Barta's bound for the Heisenberg model on an 18-site fragment of the honeycomb lattice

For 18 spins 1/2, H = Σ Sᵢ·Sⱼ over 20 bonds: 1–3, 2–6, 3–7, 4–5, 4–8, 5–9, 6–10, 7–8, 7–11, 8–12, 9–10, 9–13, 10–14, 11–15, 12–13, 12–16, 13–17, 14–18, 15–16, 17–18. Bound the lowest energy E with total Sᶻ = 0, and the step from E to the lowest energy with Sᶻ = 1.

Bounds are rounded outwards (lower ones down, upper ones up) unless marked “about”. Errors and the step's range come from the printed bounds.

Rotating the sublattice {1,4,6,7,9,12,14,15,17} by π about z (Marshall) makes every exchange element −1/2, so E ≥ min Hψ/ψ for any ψ > 0 on the 48,620 configurations with 9 spins down. By Lieb–Mattis the ground state has spin (9 − 9)/2 = 0, so E is its energy. If a counts antiparallel bonds, ψ = 1 has Hψ/ψ = 5 − a. As a is at most 20 and averages 20×2×9×9/(18×17) = 180/17, −15 ≤ E ≤ −5.588.

Take ψ = tᵃ with t = 1.36. Exchanging an antiparallel bond's spins adds −½t^(the change in a) to the diagonal energy. The worst configuration at each a:
a | configurations | down spins of the worst | Hψ/ψ
20 | 2 | {1,4,6,7,9,12,14,15,17} | −5 − ½(2t⁻¹ + 5t⁻² + 8t⁻³ + 5t⁻⁴) ≥ −9.408
19 | 4 | {1,2,4,7,9,12,14,15,17} | −4.5 − ½(t + 2t⁻¹ + 6t⁻² + 6t⁻³ + 4t⁻⁴) ≥ −9.315
18 | 26 | {3,4,6,9,11,12,14,16,17} | −4 − ½(2 + 5t⁻¹ + 5t⁻² + 4t⁻³ + 2t⁻⁴) ≥ −9.278
17 | 120 | {2,3,5,8,9,11,14,16,17} | −3.5 − ½(t + 3 + 4t⁻¹ + 5t⁻² + 3t⁻³ + t⁻⁴) ≥ −9.245
16 | 388 | {1,4,6,7,8,9,14,15,17} | −3 − ½(t⁴ + 2 + 5t⁻¹ + 4t⁻² + 3t⁻³ + t⁻⁴) ≥ −9.373
15 | 1196 | {1,2,4,7,9,13,14,15,17} | −2.5 − ½(t⁴ + t + 3 + 4t⁻¹ + 4t⁻² + 2t⁻³) ≥ −9.340
14 | 2744 | {2,3,4,7,9,13,14,15,17} | −2 − ½(t⁴ + 2t + 4 + 4t⁻¹ + 3t⁻²) ≥ −9.353
13 | 4824 | {1,4,6…10,15,17} | −1.5 − ½(t⁴ + t³ + t + 4 + 5t⁻¹ + t⁻²) ≥ −9.257
12 | 7236 | {1,4,6,8,10,12,14,15,17} | −1 − ½(2t⁴ + t² + 2t + 3 + 2t⁻¹ + 2t⁻²) ≥ −9.482
11 | 8496 | {3,4,6,7,8,10,14,15,17} | −0.5 − ½(2t⁴ + t² + 4t + 2 + 2t⁻²) ≥ −9.107
10 | 8272 | {1,4,6,9,10,11,13,15,17} | −½(t⁴ + 2t³ + 2t² + 4t + t⁻²) ≥ −9.066
9 | 6892 | {1,7…14} | 0.5 − ½(5t³ + 2t² + t + t⁻¹) ≥ −8.686
8 | 4692 | {1,4,6,8,10,12,14,15,16} | 1 − ½(3t⁴ + 3t² + 2t) ≥ −8.266
7 | 2412 | {1,3,4,5,9,10,14,15,16} | 1.5 − ½(t⁴ + 4t³ + 2t²) ≥ −7.092
6 | 952 | {2,4,6,8,10,12,14,15,16} | 2 − ½(3t⁴ + 3t²) ≥ −5.906
5 | 288 | {2,4…11} | 2.5 − ½(2t⁴ + 2t³ + t²) ≥ −4.362
4 | 66 | {1,3,4,5,7,8,9,12,13} | 3 − ½(t⁴ + 3t³) ≥ −2.484
3 | 8 | {1,2,3,7,8,11,12,15,16} | 3.5 − ½(t⁴ + t³ + t) ≥ −0.149
2 | 2 | {1,3,4,7,8,11,12,15,16} | 4 − ½(t⁴ + t²) ≥ 1.364
So E ≥ −9.482. Raising t worsens the row a = 12, and lowering it a = 20. Numerically, those values of a hold 4.3% and 5.1% of the true state's weight.

For comparison, H is the sum of the stars of 1, 2 and 3 bonds around {1,4,6,7,9,12,14,15,17}, with the minima −(1 + 2)/4, −(2 + 2)/4 and −(3 + 2)/4, so E ≥ −0.75 − 5×1 − 3×1.25 = −9.5.

The eigenvector certifies −8.49109 ≤ E ≤ −8.49108. Barta's and Rayleigh's bounds, each optimized, with parameters counted after symmetry and errors relative to that upper end:
  tᵃ (1 parameter, 0.1 s): −9.440 (11%) and −7.943 (6.5%)
  a factor per bond (11 parameters, 0.2 s): −9.207 (8.4%) and −8.207 (3.3%)
  + pairs at distance 2 (25 parameters, 0.7 s): −9.053 (6.6%) and −8.326 (1.9%)
  + all pairs (72 parameters, 7 s): −8.756 (3.1%) and −8.469 (0.26%)
Rayleigh's best t is about 1.624, and at its unrounded value Barta's bound is about −15.0.

With 8 spins down, such functions give [−8.486, −8.084]. So by them alone the singlet–triplet gap lies between −8.486 + 8.469 = −0.017 and −8.084 + 8.756 = 0.672, which doesn't even show its sign. That sector's eigenvector certifies [−8.11503, −8.11502], and the two eigenvectors narrow the difference to [0.37605, 0.37607].